The first light-hole miniband of a GaAs/AlGaAs superlattice with six layers in 21.5 nm

At zero in-plane momentum, a light hole's envelope u(z) has H = −(d/dz) p (d/dz) + V, with p = (38.1/m) meV nm² for a relative mass m. These model layers repeat without end:

layer | material | d (nm) | V (meV) | m
1 | Al0.4Ga0.6As | 2.5 | 200 | 0.13
2 | GaAs | 4 | 0 | 0.09
3 | Al0.3Ga0.7As | 2 | 150 | 0.12
4 | Al0.1Ga0.9As | 6 | 50 | 0.1
5 | Al0.3Ga0.7As | 3 | 150 | 0.12
6 | GaAs | 4 | 0 | 0.09

Enclose miniband 1 for all Bloch vectors, in meV.

All bounds are rounded outwards (lower ones down, upper ones up). Widths, gaps and percentages come from the printed bounds.

A free (Neumann) cut lets u jump, so it can only lower the levels. A hard (Dirichlet) one forces u = 0, and can only raise them. Neither leaves any dependence on the Bloch vector. Cutting all six interfaces leaves boxes with levels V + p(jπ/d)², from j = 0 if free and j = 1 if hard. Here p ≈ 293.1, 423.3, 317.5, 381.0, 317.5, 423.3 and pπ²/d² ≈ 462.8, 261.1, 783.4, 104.5, 348.2, 261.1. Rounded outwards, the free levels start 0, 0 and the hard ones 155, 262.

Cutting through the middles of layers 1, 3 and 5 leaves three wells.

between layers | lowest free levels ≥ | lowest hard levels ≤
1 and 3 | 49.4, 214.9 | 100.2
3 and 5 | 72.7 | 101.6
5 and 1 | 54.1 | 90.3, 370.4

Sorted, these put miniband 1 in [49.4, 90.3] and miniband 2 above 54.1, which doesn't separate them.

Each level is certified by a count. A layer's solution with end values u and w gives ⟨H − E⟩ = a(u² + w²) − 2buw, where q = √(|E − V|/p), a = pq cot qd and b = pq/sin qd (hyperbolic if E < V). Adding these forms gives an exact Schur complement, a cyclic matrix in which neighbouring interfaces couple by −b (the last by +b if u is antiperiodic). So the levels below E number Σ ⌊qd/π⌋, over layers with E > V, plus that matrix's negative pivots (Wittrick–Williams).

By Floquet theory the bottom of miniband 1 is the first periodic level. At E = 57.5, with p and q unrounded in the later columns:

layer | E − V | q | qd | a | b
1 | −142.5 | 0.6973 | 1.743 | 217.27 | 73.77
2 | 57.5 | 0.3685 | 1.474 | 15.12 | 156.75
3 | −92.5 | 0.5398 | 1.080 | 216.10 | 131.65
4 | 7.5 | 0.1403 | 0.842 | 47.74 | 71.67
5 | −92.5 | 0.5398 | 1.619 | 185.36 | 70.65
6 | 57.5 | 0.3685 | 1.474 | 15.12 | 156.75

From the interface before layer 1, the diagonal is 232.39, 232.39, 231.22, 263.84, 233.10, 200.48 and the corner entry −156.75. These rounded entries have pivots 232, 209, 114, 111, 187, 2.0, of the same signs as the exact ones, so the count is 0 + 0 = 0 and the bottom is above 57.5.

The top of miniband 1 is the first antiperiodic level. At E = 60.4:

layer | E − V | q | qd | a | b
1 | −139.6 | 0.6902 | 1.725 | 215.52 | 74.41
2 | 60.4 | 0.3777 | 1.511 | 9.59 | 160.19
3 | −89.6 | 0.5312 | 1.062 | 214.42 | 132.40
4 | 10.4 | 0.1652 | 0.991 | 41.20 | 75.23
5 | −89.6 | 0.5312 | 1.594 | 183.19 | 71.49
6 | 60.4 | 0.3777 | 1.511 | 9.59 | 160.19

From the interface before layer 1, the diagonal is 225.11, 225.11, 224.01, 255.62, 224.39, 192.78 and the corner entry 160.19. These rounded entries have pivots 225, 201, 96.0, 73.1, 147, −1.3, of the same signs as the exact ones, so the count is 0 + 1 = 1 and the top is below 60.4.

Bisecting on the same count gives the levels for each choice of cut:

cut at | bottom ≥ | top ≤ | excess over the last row's width | time
every interface | 0 | 155 | 5496% | –
every barrier | 49.4 | 90.3 | 1377% | 0.2 s
middle of layer 1 only | 57.3 | 67.8 | 279% | 86 ms on average
middle of layer 2 only | 57.11 | 66.40 | 235% | –
middle of layer 3 only | 52.5 | 64.2 | 322% | –
middle of layer 4 only | 57.25 | 60.75 | 26% | –
middle of layer 5 only | 55.73 | 61.30 | 101% | –
middle of layer 6 only | 57.46 | 63.59 | 121% | –
no cut | 57.59 | 60.36 | – | 74 ms

The free cut in layer 3 loses about 5.1 at the bottom. Adding γu² just after it and subtracting γu² just before it changes nothing in the uncut crystal, but makes the bound 55.99 at γ = −41, 57.59 at γ = −81 and 28.53 at γ = −160 meV nm. These γ are chosen from the uncut crystal's edge state, as about half, once and twice its p(du/dz)/u ≈ −81.3 there.

With no cut, the bottom is also at most 57.60 and the top at least 60.35, so the width lies in [2.75, 2.77]. Miniband 2 starts in [68.48, 68.49], so the gap above lies in [8.12, 8.14].